The transverse-field Ising model on a 9-site fragment of the triangular lattice, at Γ = 4

With Pauli matrices on 9 sites, H = C − Γ Σ Xᵢ and C = Σ J ZᵢZⱼ over 10 bonds:
J = 2 on 1–3, 8–9
J = 1 on 4–5, 5–6
J = −1 on 1–2, 2–3, 2–4, 6–7, 7–8, 7–9
Bound the lowest energy E₀.

Bounds are rounded outwards (lower ones down, upper ones up), and the values g(b) are rounded down before they are summed. Errors come from the printed bounds.

C is least, −8, in 8 configurations, such as {1,5,8} down, which frustrates 1–2, 7–8. So −8 − 9×4 = −44 ≤ E₀ ≤ −36, the energy with every X = 1. Give each site half of its bonds' energy, of size at most ½Σ|J|. Xᵢ anticommutes with that, so E₀ ≥ −3×√(4² + 1²) − 6×√(4² + 1.5²) ≥ −38.002.

No off-diagonal element is positive, so E₀ ≥ min Hψ/ψ over configurations, for any ψ > 0 (Barta). Take ψ = r^(C/2) with r = 0.889. If flipping site i raises C by 2bᵢ, then Hψ/ψ = Σ g(bᵢ) with g(b) = −b/2 − 4×0.889ᵇ, which is at least −4.311 at b = 3, −4.162 at 2, −4.056 at 1, −4 at 0, −4 at −1, −4.062 at −2, −4.194 at −3. The worst configuration at each value of C:
C | configurations | down spins of the worst | Hψ/ψ
−8 | 8 | {1,5,8} | 2g(3) + 3g(2) + 4g(1) ≥ −37.332
−6 | 40 | {1,5} | 2g(3) + 3g(2) + 2g(1) + 2g(−1) ≥ −37.22
−4 | 82 | {5} | 2g(3) + 3g(2) + 4g(−1) ≥ −37.108
−2 | 96 | {1,2,4,6,7} | g(3) + 3g(2) + 2g(1) + g(−1) + 2g(−3) ≥ −37.297
0 | 88 | {1,5,7} | g(3) + 2g(2) + 2g(1) + g(0) + 3g(−3) ≥ −37.329
2 | 80 | {1,2,4,7} | g(3) + g(2) + 2g(1) + g(0) + g(−2) + 3g(−3) ≥ −37.229
4 | 60 | {2,4,6,7} | 3g(2) + 2g(−1) + 4g(−3) ≥ −37.262
6 | 32 | {1,3,5,7} | 2g(2) + g(0) + g(−1) + 5g(−3) ≥ −37.294
8 | 16 | {2,5,7} | g(2) + 2g(0) + 6g(−3) ≥ −37.326
10 | 8 | {1,3,4,7} | 2g(0) + g(−2) + 6g(−3) ≥ −37.226
12 | 2 | {2,7} | 3g(−2) + 6g(−3) ≥ −37.35
So Barta's bound is E₀ ≥ −37.35.

The eigenvector certifies −36.91067 ≤ E₀ ≤ −36.91066. It has mean X ≈ 0.98, and weight ≈ 0.038 on the 8 minima of C. Optimized Barta and Rayleigh bounds, with sizes counted after symmetry, and errors from that upper end relative to the 0.91066 that it gains below −36:
  log ψ ∝ C (1 parameter): −37.333 (46%) and −36.9075 (0.35%)
  a weight per bond (4 parameters): −37.173 (29%) and −36.9094 (0.14%)
  + ZᵢZⱼ at distance 2 (7 parameters): −36.943 (3.6%) and −36.91064 (<0.01%)
  + all ZᵢZⱼ (13 parameters): −36.9189 (0.90%) and −36.91065 (<0.01%)
  + any function of each bᵢ (14 parameters): −36.9131 (0.27%) and −36.91066 (<0.01%)
Minimizing ⟨H⟩ subject only to ⟨O†O⟩ ≥ 0 needs no enumeration. It gives −36.9195 (0.97%; 43 moments) with O spanned by 1 and single Paulis, −36.9195 (0.97%; 77 moments) with bond ZZ too and −36.91067 (<0.01%; 360 moments, 0.2 s) with all bond strings.

The two simple lower bounds at other fields, each retuned, with wC shared out among the sites and the rest bounded by C's minimum:
Γ | w | anticommutation ≥ | r | Barta ≥ | E₀ ≤
0.25 | 0.15 | −9.70 | 0.454 | −8.66 | −8.27
1 | 0.65 | −14.76 | 0.689 | −12.84 | −11.88
3 | 1 | −29.62 | 0.858 | −28.73 | −28.17
10 | 1 | −90.83 | 0.9523 | −90.58 | −90.38